Lehmann's bounds on three ¹Σ⁺ levels of FO¹⁵⁺ at R = 0.4 bohr

Two electrons move in the continuum around fixed nuclei: F and O are a distance R apart, where R = 0.4. In atomic units Ĥ = h₁ + h₂ + 1/r₁₂, with h = −∇²/2 − 9/r_F − 8/r_O. Energies omit the nuclear repulsion, 72/0.4 = 180. The point group is C∞v, of whose rotations about the z axis only multiples of 45° are used to sort the states. In the sector ¹Σ⁺ (totally symmetric), the levels are E₀ ≤ E₁ ≤ …, with each multiplet counted once. Enclose the lowest few together.

Energy bounds are rounded outwards (lower ones and ρ down, upper ones up), and certified gaps are rounded up. Heights above E₀ and their percentages come from the printed bounds.

The states of h below −12.6 are counted by the eigenvalues above 1 of its Birman–Schwinger kernel. Expanding that in 1300 Sturmians, with a bound on the rest, shows that eigenvalue number 14 is at most 0.948, so there are only 13: 5×σ + 3×π + δ. Gaussian orbitals |i⟩ approximate those, and 3×σ + 2×π more, marked °, allow for correlation. Bounds on their residuals prove h ≥ Σ eᵢ|i⟩⟨i| − 12.6(1 − P), where P projects on all 20. These are the main ones used below, with their radius about the centre of charge, their mean inverse distance from each kind of centre (which shows where they sit) and their e:

orbital | √⟨r²⟩ | ⟨1/r_F⟩ | ⟨1/r_O⟩ | e
1σ | 0.244 | 7.42 | 3.98 | −62.918
2σ | 0.292 | 4.54 | 7.01 | −50.047
3σ | 0.619 | 2.36 | 1.95 | −22.188
4σ | 0.52 | 2.68 | 2.72 | −19.414
5σ | 0.73 | 1.88 | 2.13 | −18.018
6σ° | 0.58 | 3.98 | 3.11 | −9.652

Without repulsion a configuration has its bare energy, the sum of its e. A state with an electron outside P is only known to lie above −62.918 − 12.6 = −75.518, a ceiling on every bound from these orbitals. Bazley's projection restores part of the repulsion: by Cauchy–Schwarz, 1/r₁₂ is at least the operator that is (Q r₁₂ Q)⁻¹ on a set Q of configurations and 0 elsewhere, so that replacement lowers every level.

Alone in Q, a configuration is lifted by 1/⟨r₁₂⟩, which is less than its true ⟨1/r₁₂⟩, while the others stay at their bare energies. The lowest few are:

sector | configuration | bare | ⟨r₁₂⟩ | bare + 1/⟨r₁₂⟩ | ⟨1/r₁₂⟩
¹Σ⁺ | (1σ)² | −62.918 − 62.918 = −125.836 | 0.2934 | −122.43 | 4.68
¹Σ⁺ | 1σ 2σ | −62.918 − 50.047 = −112.965 | 0.2871 | −109.48 | 4.94
¹Σ⁺ | (2σ)² | −50.047 − 50.047 = −100.094 | 0.3451 | −97.20 | 4.30
¹Σ⁺ | 1σ 3σ | −62.918 − 22.188 = −85.106 | 0.6013 | −83.44 | 2.27
¹Σ⁺ | 1σ 4σ | −62.918 − 19.414 = −82.332 | 0.5214 | −80.41 | 2.67
¹Σ⁺ | 1σ 5σ | −62.918 − 18.018 = −80.936 | 0.7302 | −79.57 | 1.82
¹Σ⁺ | 1σ 6σ° | −62.918 − 9.652 = −72.570 | 0.5238 | −70.66 | 3.40

That projection supplies a ρ ≤ Eₙ. Take the lowest n Ritz functions ψ of K correlated Gaussians, with upper bounds λ and residuals r = (Ĥ − λ)ψ. If their matrix of (Ĥ − x)(Ĥ − ρ) has k negative eigenvalues, then at least k levels lie between x and ρ, so Eₙ₋ₖ > x. That is Lehmann's bound. Even with half its kinetic energy, h is certified to stay above −107. So with T the electrons' kinetic energy and any s > 0, Ĥ + c ≥ (T + s)/2 for c = 214 + s/2. Dividing the product by Ĥ + c gives a weighted bound, in which (ρ + c)μ takes the place of ‖r‖² when x is near λ, for a certified μ ≥ 2⟨r|(T + s)⁻¹|r⟩. For comparison, "one by one" estimates the gap from applying that to single functions from the top down, each taking as its ρ the better of the result for the level above and Bazley's bound on it.

¹Σ⁺ has 8·9/2 (σ⊗σ) + 5·6/2 (π⊗π) + 1·2/2 (δ⊗δ) = 52 configurations. With Q made from the lowest orbitals:

orbitals | size of Q | E₀ ≥ | E₁ ≥ | E₂ ≥ | E₃ ≥
1 | 1 | −122.428 | −112.965 | −100.094 | −85.106
2 | 3 | −122.165 | −109.256 | −96.906 | −85.106
4 | 4 | −122.141 | −109.255 | −96.901 | −85.106
5 | 7 | −122.063 | −109.236 | −96.899 | −83.373
7 | 16 | −122.034 | −109.094 | −96.739 | −83.332
13 | 22 | −122.022 | −109.082 | −96.732 | −83.327
15 | 35 | −121.859 | −108.922 | −96.537 | −83.113
20 | 52 | −121.699 | −108.606 | −96.277 | −83.046

Take n = 3, ρ = −83.05, s = 50 and c = 239. In brackets is each Ritz value's gap to its weighted lower bound, with both rounded outwards:

K | λ₀ | λ₁ | λ₂ | seconds
12 | −120.731 (5.523) | −107.428 (10.108) | −94.994 (16.029) | 0.6
24 | −121.253 (0.965) | −107.981 (1.500) | −95.696 (3.493) | 1.2
48 | −121.340 (0.125) | −108.073 (0.241) | −95.806 (0.664) | 2.4
96 | −121.351 (0.014) | −108.088 (0.024) | −95.827 (0.062) | 7.0
192 | −121.3525 (0.0012) | −108.0897 (0.0019) | −95.8296 (0.0045) | 24
384 | −121.352621 (0.000089) | −108.08983 (0.00020) | −95.82976 (0.00054) | 98

At K = 384, the certified gaps compare with the estimates from the matrix's diagonal alone:

level | ‖r‖²/(ρ − λ) | unweighted gap | μ(ρ + c)/(ρ − λ) | weighted gap | one by one
E₀ | 30.0/38.302621 ≈ 0.78 | 0.79 | 2.18×10⁻⁵·155.95/38.302621 ≈ 8.9×10⁻⁵ | 0.000089 | 0.00022
E₁ | 33.1/25.03983 ≈ 1.3 | 1.4 | 3.10×10⁻⁵·155.95/25.03983 ≈ 0.00019 | 0.00020 | 0.00036
E₂ | 34.7/12.77976 ≈ 2.7 | 2.8 | 4.38×10⁻⁵·155.95/12.77976 ≈ 0.00053 | 0.00054 | 0.00053

level | leading configurations (uncertified) | best enclosure | height above E₀
E₀ | (1σ)² 99% | [−121.352710, −121.352621] | —
E₁ | 1σ 2σ 98% | [−108.09003, −108.08983] | [13.262591, 13.262880] (±0.0011%)
E₂ | (2σ)² 99% | [−95.83030, −95.82976] | [25.522321, 25.522950] (±0.0012%)